The saturation field of the Kondo lattice model on the checkerboard lattice

Spin-½ electrons move on an infinite two-dimensional lattice with sites A and B in each cell. Each site i also has a localized spin ½, labelled i′. Each cell's bonds, with the far end's cell offset in brackets, are of two types:
  α (sides): A–B, A–B(1,0), B–A(0,1), A–B(1,−1), with t = 1
  β (diagonals): A–A(1,0), B–B(0,1), with t = 0.25
Each site has six bonds.

  H = −Σ_bonds t T_ij + Σ_sites J_K S_i·S_i′,

with T_ij = Σ_σ (c†_iσ c_jσ + h.c.), n_i = n_i↑ + n_i↓ and S_i the spin at i. Here J_K = −2. There is n = 1 electron per site. A field adds −ω times the total Sᶻ. What is the least ω = ω_c at which the state with all spins up is a ground state?

Bounds are rounded outwards (lower ones down, upper ones up), and Lanczos's values of Δ up. Percentages come from the printed bounds.

A lower bound on ω_c. The polarized state cannot hop, and is an eigenstate of H with energy −0.5 per site. If one flipped spin changes H by Δ, a dilute gas of them wins for ω < −Δ. Apply S⁻_A − S⁻_B, summed over the cells R with phase exp(ik·R) at k = (0, 0). Lanczos's recursion from this state has the diagonal elements 1, 1, 1, 1, 1 and squared couplings 17, 322/17, ≈16.092, ≈16.421. Numbers marked ≈ are rounded from exact fractions, which the later steps use. Two vectors give Δ = 1 − √(0 + 17) ≤ −3.1231, and further ones −4.9950, −5.7896 and −6.1951.
A larger basis has every configuration, up to translation, that H reaches in a few steps from a flip within one site. With 160 of them, the lowest Δ is about −6.609 at k = (0, 0), −6.063 at (0, π/2), −4.495 at (0, π), −6.133 at (π/3, π/3), −4.870 at (2π/3, 2π/3), −4.198 at (π, π/2) and −3.719 at (π, π). At k = (0, 0) the proved bounds are:
steps | configurations | ω_c is at least
1 | 16 | 3.9674
2 | 48 | 5.8584
3 | 96 | 6.3828
4 | 160 | 6.6093
6 | 336 | 6.8015
9 | 720 | 6.9027
10 | 880 | 6.9196
The flip can also fall apart. A hole at k = (0, 0) changes H by at most −3.0000, and a distant down electron at k = (0, 0) by at most −4.0000, so ω_c ≥ 7, which is better.

An upper bound. Spread the terms of one cell of H − ωSᶻ − μ Σ n_i over equivalent places in a cluster operator h, or in several (I, II, …). The whole is then a positive sum of symmetric copies of these, so if all spins up is lowest in each, it is an exact ground state. The table has the least ω for which this was proved, with each type of term's total shared equally and with the shares optimized. In equal sharing, each of several clusters counts once for every symmetric copy that it has per cell. All sites are equivalent. Sites are named by position, so B10 is site B of cell (1,0).
row | sites | bonds | equal weights | optimized | excess over 7 | seconds
(a) | A00 B00; A00 A10 | 1α; 1β | 11.042 | 8.056 | 15% | 0.1
(b) | A01 B10 A11 | 2α 1β | 7.563 | 7.042 | 0.60% | 0.1
(c) | A01 B10 A11 B11 | 4α 2β | 7.032 | 7.032 | 0.46% | 0.5

Row (a), with sites numbered from 1 as listed, has bonds α 12 in I and β 12 in II. At ω = 8.06 and μ = 0, take
  h on I = −4 T_12 − 2.805(S_1·S_1′ + S_2·S_2′)/2 − 14.681(Sᶻ_1 + Sᶻ_2)/2 − 11.259(Sᶻ_1′ + Sᶻ_2′)/2.
  h on II = −0.5 T_12 − 1.195(S_1·S_1′ + S_2·S_2′)/2 − 1.439(Sᶻ_1 + Sᶻ_2)/2 − 4.861(Sᶻ_1′ + Sᶻ_2′)/2.
All spins up has −13.67125 and −3.44875. With Sᶻ lower by ½, 1, 3/2, … the lowest levels exceed that by about 0.02, 0.003, 5.88, 5.59, 11.81, 11.28, 18.62, 25.94 on I; 0.009, 0.002, 0.99, 1.90, 3.27, 4.10, 5.59, 6.30 on II. So ω_c ≤ 8.06. The table's 8.056 has a separate certificate, not shown, with less rounded coefficients.

Row (b) has bonds α 12 23, β 13. At ω = 7.05 and μ = −0.514, take
  h = −4(T_12 + T_23)/2 − 0.5 T_13 − 2.543(S_1·S_1′ + S_3·S_3′)/2 − 1.457 S_2·S_2′ + 1.019(n_1 + n_3)/2 + 0.009 n_2 − 6.79(Sᶻ_1 + Sᶻ_3)/2 − 7.31 Sᶻ_2 − 9.037(Sᶻ_1′ + Sᶻ_3′)/2 − 5.063 Sᶻ_2′.
All spins up has −14.072. The levels exceed that by about 0.007, 0.005, 0.98, 3.77, 5.37, 7.98, 9.81, 12.21, 15.11, 17.52, 22.87, 28.20. So ω_c ≤ 7.05. The table's 7.042 has a separate certificate.

Result: 7 ≤ ω_c ≤ 7.032. So no larger complex can lie more than 0.032 per flip below the best of the trial states. The upper bound comes from row (c), by a separate certificate that is not shown.